The dipole moment μ_y of trans-crotonaldehyde from energy bounds alone

trans-Crotonaldehyde, C₄H₆O, has the SMILES C/C=C/C=O, whose order numbers its heavy atoms. Its heavy atoms are held planar, with these (x, y, z) in Å and their images under x → −x: C1 (0, −0.27, 1.75), C2 (0, 0.33, 0.38), C3 (0, −0.36, −0.78), C4 (0, 0.34, −2.07), O5 (0, −0.22, −3.16), H on C1 (−0.88, 0.06, 2.32), H on C1 (0, −1.36, 1.72). The other hydrogens lie on the outer bisectors, with C–H = 1.09 Å. π means odd in x. Ĥ is the Coulomb Hamiltonian of 6 π electrons (32 more are frozen) in 6 orbitals: π₁² π₂² π₃² of Hartree–Fock (RHF) in cc-pVDZ, and the 3 virtual π combinations closest to the STO-3G space. Its rounded integrals define a finite-basis problem, not the continuum one. Energies are in mEh, with totals counted from E(RHF) = −229.820 Eh. The Fock levels are π₁ −588 (48% on C1), π₂ −523 (51% on O5), π₃ −376 (43% on C3), π₄ 174 (36% on C2), π₅ 354 (34% each on C3 and C4) and π₆ 627 (48% each on C1 and H). Percentages are uncertified weights of orbitals on atoms (all H together) and, below, of vectors in excitations i → a of the RHF determinant (only the largest are listed).

ψ is the lowest of 175 ¹A′ states (in Cs), and A is the dipole moment μ_y, Σqy over all charges q, about the centre of nuclear charge (in D). Operators are projected on these states. Enclose ⟨A⟩ in ψ from the concavity of the lowest energy of Ĥ + λA, using a sharp floor under the second level and these trial states, found anew at each λ in fixed orbitals: Ritz vectors in the Hartree–Fock determinant's Krylov spaces. Bounds are rounded outwards. Widths are taken from the printed bounds; other table entries, intermediate steps and diagnostics use unrounded values.

As exceptions, the worked example's bounds on ⟨A⟩, its δ, each λ* and ratios quoted in the text come from the printed numbers. The Ritz bound U is rounded up, and Temple's L down.

Shell by shell, RHF gives 0.4964 (frozen electrons) + 2×0.2267 (π₁) − 2×0.0209 (π₂) + 2×0.1438 (π₃) ≈ 1.20. A's spectrum lies between A₋ = −8 and A₊ = 8. With ψ as a trial state, the lowest ¹A′ level of Ĥ + λ(A − 1.2) obeys E₀(λ) ≤ E₀(0) + λ(⟨A⟩ − 1.2). So ⟨A⟩ is enclosed by a Ritz bound U ≥ E₀(0) and Temple's L = E − σ²/(β − E) ≤ E₀(±λ), where E and σ are a trial state's mean energy and spread. β is the second level (at λ = 0, 21% π₂ → π₄) rounded down, and is proved by an untimed Cholesky factorization after lifting the lowest state. λ is in mEh per D.

Krylov 4 (4 functions) has U = −60.91. At λ = 10, L = −65.038 − 28.424²/(289 + 65.038) ≈ −67.4, so ⟨A⟩ ≥ 1.2 + (−67.32 + 60.91)/10 ≈ 0.55. At λ = −10, L = −59.534 − 21.889²/(317 + 59.534) ≈ −60.81, so ⟨A⟩ ≤ 1.2 + (−60.91 + 60.81)/10 ≈ 1.19.
λ | E | σ | β | L | ⟨A⟩
−50 | −81.36 | 22.9 | 297 | −82.76 | ≤ 1.64
−20 | −60.91 | 18.9 | 321 | −61.85 | ≤ 1.25
−10 | −59.53 | 21.9 | 317 | −60.81 | ≤ 1.19
−5 | −59.88 | 23.6 | 311 | −61.38 | ≤ 1.30
−2 | −60.42 | 24.6 | 307 | −62.07 | ≤ 1.78
0 | −60.92 | 25.3 | 304 | −62.67 | –
2 | −61.52 | 25.9 | 301 | −63.38 | ≥ −0.04
5 | −62.64 | 26.9 | 297 | −64.65 | ≥ 0.45
10 | −65.04 | 28.4 | 289 | −67.32 | ≥ 0.55
20 | −71.86 | 31.3 | 271 | −74.73 | ≥ 0.50
50 | −108.14 | 40.4 | 203 | −113.39 | ≥ 0.15

Summed over excited states, the uncertified curvature −E₀″(0) is χ = 2×1.41²/388 (73% π₃ → π₄) + 2×0.858²/584 (75% π₁ → π₄) + 2×1.60²/591 (37% π₂ → π₅) + 2×1.25²/944 (69% π₁ → π₆) + … ≈ 0.0273. If the uncertainty δ = U − L(0) = 1.76 and χ stayed constant, ±λ would give a width of 2δ/λ + χλ, which is least, 0.62, at λ* = √(3.52/0.0273) ≈ 11. Of the actual 0.64, rounding aside, about 43% comes from curvature, 34% from the errors of L and the rest from the error of U. Upper bounds E cannot replace L: doing so at λ = ±0.5 would claim [0.918, 0.931], and miss the true 0.905.

For each trial space, trying round λ in a range set by λ*, the excitation gap and A's spread, and with the width in units of 0.290, the distance from RHF's 1.195 to the uncertified true 0.905:
trial | dimension | ms each | δ | λ* | best λ tried | lower | upper | width
RHF | 1 | <0.1 | 180 | 110 | ±50 | −7 | 7 | 48
Krylov 2 | 2 | 0.3 | 29 | 46 | ±50 | −1.2 | 2.3 | 12
Krylov 4 | 4 | 0.5 | 1.8 | 11 | ±10 | 0.55 | 1.19 | 2.2
Krylov 6 | 6 | 0.6 | 0.17 | 3.5 | ±5 | 0.80 | 1.01 | 0.72
Krylov 8 | 8 | 0.7 | 0.017 | 1.1 | ±1 | 0.874 | 0.936 | 0.21

From Krylov 4 to Krylov 8, δ shrinks 110-fold and the width 10-fold. The RHF value, 1.1954, is first excluded by Krylov 4, and Krylov 8 proves that correlation in this space lowers ⟨A⟩ by 0.259 to 0.322 D. ⟨A⟩ is positive, as Krylov 4 is the first to prove. Of the uncertified shift, −0.290, changes of occupation (chiefly π₁ −0.014, π₂ −0.059, π₃ −0.076, π₄ +0.090 and π₅ +0.049) supply −0.098. The other −0.192 is off-diagonal, A_pq times the density matrix, with its largest terms from π₃–π₄ (2×1.11×(−0.0561) ≈ −0.12), π₂–π₅ (2×1.23×(−0.0252) ≈ −0.062) and π₂–π₄ (2×0.536×(−0.0304) ≈ −0.033).

Varying C3–C4 (moving its two sides rigidly), with new orbitals but λ kept near its best value above, Krylov 8 gives:
C3–C4 | RHF value | β − U | δ | λ | lower | upper
1.30 Å | 1.22 | 343 | 0.032 | ±2 | 0.827 | 0.916
1.47 Å | 1.2 | 366 | 0.017 | ±1 | 0.874 | 0.936
1.60 Å | 1.21 | 382 | 0.011 | ±1 | 0.914 | 0.964
1.80 Å | 1.25 | 404 | 0.0061 | ±0.5 | 0.984 | 1.022